Weighted cluster bounds for the Hubbard model on the zigzag ladder at n = 1

Spin-½ electrons move on an infinite one-dimensional lattice. The bonds are of two types:
  α (first neighbours): j–(j+1), with t = 1
  β (second neighbours): j–(j+2), with t = −1
Each site has four bonds.

  H = −Σ_bonds t T_ij + Σ_sites U d_i,

with T_ij = Σ_σ (c†_iσ c_jσ + h.c.), n_i = n_i↑ + n_i↓ and d_i = n_i↑ n_i↓. Here U = 4. There is n = 1 electron per site, and e is the ground-state energy per site. How well do clusters of 2 to 8 sites, and stars, bound e from below?

Bounds are rounded outwards (lower ones down, upper ones up), and levels are rounded down unless marked “about”. Unless stated otherwise, gaps and percentages come from the printed numbers.

Single bonds. Sharing each site's terms equally among its bonds writes H as a sum of two-site operators h.
  α, 1 per cell: h = −T_12 + (d_1 + d_2). Its covalent and even ionic singlets form [[0, −2], [−2, 1]]. With N = 0 to 4 electrons the lowest levels are 0, −1, 0.5 − 0.5√17 ≥ −1.5616, 0 and 2.
  β, 1 per cell: h = T_12 + (d_1 + d_2). Its covalent and even ionic singlets form [[0, 2], [2, 1]]. The levels are 0, −1, 0.5 − 0.5√17 ≥ −1.5616, 0 and 2.
The minima add, so e ≥ −1.5616 − 1.5616 = −3.1232.

Stars. Give each site its own terms, with μ = 2, and half of each of its bonds. Its neighbours then enter through a single orbital 2, with hopping ½√(Σt²).
  Σt² = 4 × 1², so h = −T_12 + 4 d_1 − 2 n_1, with lowest levels 0, −1 − √2 ≥ −2.4143, −1 − √5 ≥ −3.2361, −1 − √2 ≥ −2.4143 and 0 for N = 0 to 4.
So e ≥ −3.2361 + 2 = −1.2361.

Upper bounds come from trial states. Uncorrelated sites, filled at random so as to minimize just the on-site terms, have energy 0. A Hartree–Fock state in a quadrupled cell (local spins up to 0.32, hardly any net spin) gives e ≤ −0.6720. Matrix-product states of bond dimension 16, 40 and 100 give e ≤ −0.7433, −0.7757 and −0.7879. A gap is the distance from a lower bound to −0.7879, relative to the energy 0.7879 gained over the uncorrelated sites.

Anderson's clusters. Averaging a ground state over the lattice's symmetries keeps its energy and gives equivalent terms equal means. So if a cluster operator h has the same total coefficient, for each type of term, as one cell of H − μ Σ n_i, then e − μ = ⟨h⟩, which is at least the lowest level λ of h over all sectors of particle number and Sᶻ. Each bound has its own best μ, and a cluster's means refer to a mixture of the lowest states of h with the right density. The table gives the lower bound on e when each total is shared equally, and when the shares are optimized.
row | sites | shape | bonds | largest sector | equal weights | optimized | gap | seconds
(a) | 0 1 2 | triangle | 2α 1β | 9 | −1.6861 | −1.4590 | 85% | <0.1
(b) | 0 1 2 3 | two triangles | 3α 2β | 36 | −1.3495 | −1.3170 | 67% | <0.1
(c) | 0 1 2 3 4 | three triangles | 4α 3β | 100 | −1.1045 | −1.0304 | 31% | 0.1
(d) | 0 1 2 3 4 5 | four triangles | 5α 4β | 400 | −1.0669 | −0.9668 | 23% | 0.4
(e) | 0 1 2 3 4 5 6 | five triangles | 6α 5β | 1225 | −0.9814 | −0.9147 | 16% | 1
(f) | 0 1 2 3 4 5 6 7 | six triangles | 7α 6β | 4900 | −0.9885 | −0.8997 | 14% | 10
With equal weights (f) loses to some smaller cluster. Optimized, (d) with 6 sites beats every equal-weight row.

Number the sites as listed, from 1. Row (a) has bonds α 12 23, β 13. Its optimized weights, at μ = −0.15, round to
  h = −(T_12 + T_23)/2 + T_13 + 3.99(d_1 + d_3)/2 + 0.01 d_2 − 0.04(n_1 + n_3)/2 + 0.19 n_2.
With 0, 1, 2, … electrons the lowest levels are about 0.00, −1.02, −1.309, −1.310, −1.312, 1.16, 4.30. The proved minimum gives e ≥ −1.3116 − 0.15 = −1.4616. A separate certificate, not shown, has less rounded coefficients, and its own minimum over all particle numbers gives −1.4590.

Row (c) has bonds α 12 23 34 45, β 13 24 35. Its optimized weights, at μ = 2, round to
  h = −0.32(T_12 + T_45)/2 − 0.68(T_23 + T_34)/2 + 0.73(T_13 + T_35)/2 + 0.27 T_24 + 0.88(d_1 + d_5)/2 + 1.2(d_2 + d_4)/2 + 1.92 d_3 − 0.57(n_1 + n_5)/2 − 0.55(n_2 + n_4)/2 − 0.88 n_3.
The levels are about 0.00, −1.28, −1.93, −2.52, −2.97, −3.031, −3.027, −2.86, −2.64, −1.54, 0.00. The proved minimum gives e ≥ −3.0309 + 2 = −1.0309. A separate certificate with less rounded coefficients gives −1.0304.

Row (d) has bonds α 12 23 34 45 56, β 13 24 35 46. Its optimized weights, at μ = 1.67, round to
  h = −0.21(T_12 + T_56)/2 − 0.49(T_23 + T_45)/2 − 0.3 T_34 + 0.41(T_13 + T_46)/2 + 0.59(T_24 + T_35)/2 + 0.48(d_1 + d_6)/2 + 1.01(d_2 + d_5)/2 + 2.51(d_3 + d_4)/2 − 0.14(n_1 + n_6)/2 − 0.5(n_2 + n_5)/2 − 1.03(n_3 + n_4)/2.
The levels are about 0.00, −0.88, −1.66, −2.14, −2.52, −2.621, −2.639, −2.613, −2.47, −2.17, −1.82, −0.70, 0.66. The proved minimum gives e ≥ −2.6388 + 1.67 = −0.9688. A separate certificate with less rounded coefficients gives −0.9668.

Row (e) has bonds α 12 23 34 45 56 67, β 13 24 35 46 57. In its certificate, at μ = 1.52, h is the sum over rows of the coefficient times the average of the operators.
operators | equal share | mean at equal shares (uncertified) | optimized coefficient, rounded
T_ij on α bonds, total −1:
  T_12, T_67 | 1/3 | 0.84 | −0.15
  T_23, T_56 | 1/3 | 0.45 | −0.34
  T_34, T_45 | 1/3 | 0.27 | −0.51
T_ij on β bonds, total 1:
  T_13, T_57 | 2/5 | −0.96 | 0.33
  T_24, T_46 | 2/5 | −1.12 | 0.37
  T_35 | 1/5 | −1.11 | 0.3
d_i, total 4:
  d_1, d_7 | 2/7 | 0.13 | 0.39
  d_2, d_6 | 2/7 | 0.17 | 0.7
  d_3, d_5 | 2/7 | 0.15 | 2.01
  d_4 | 1/7 | 0.15 | 0.9
n_i, total −1.52:
  n_1, n_7 | 2/7 | 1.00 | −0.13
  n_2, n_6 | 2/7 | 1.03 | −0.23
  n_3, n_5 | 2/7 | 0.98 | −0.82
  n_4 | 1/7 | 0.98 | −0.34
The levels are about 0.00, −0.78, −1.43, −1.90, −2.20, −2.34, −2.427, −2.435, −2.421, −2.29, −2.10, −1.74, −1.32, −0.27, 0.96. The proved minimum gives e ≥ −2.4352 + 1.52 = −0.9152. A separate certificate with less rounded coefficients gives −0.9147. Equal weights let ⟨T_12⟩ exceed ⟨T_34⟩ by 0.57, and the optimum brings both to about 0.53.

Reweighting (e) gains 0.0667, or 34% of its gap at equal weights. By the unrounded bounds of separate runs, reweighting only T_ij gives 43% of that gain, only d_i gives 2% and only n_i gives 2%. Reweighting all but T_ij gives 11%, all but d_i gives 45% and all but n_i gives 66%.

The gap 0.1268 of (e) splits among the terms of H by the difference of their uncertified means:
term | coefficient per site | mean in the bound | in the best trial state | part of the gap
T_ij on α bonds | −1 | 0.5255 | 0.5468 | −0.021
T_ij on β bonds | 1 | −0.9909 | −0.8292 | 0.162
d_i | 4 | 0.1504 | 0.1470 | −0.014

Result: −0.8997 ≤ e ≤ −0.7879, a gap of 14%. The lower bound comes from row (f), by a separate certificate that is not shown. The best mean-field energy found, −0.6720, is too high by 0.1159 to 0.2277.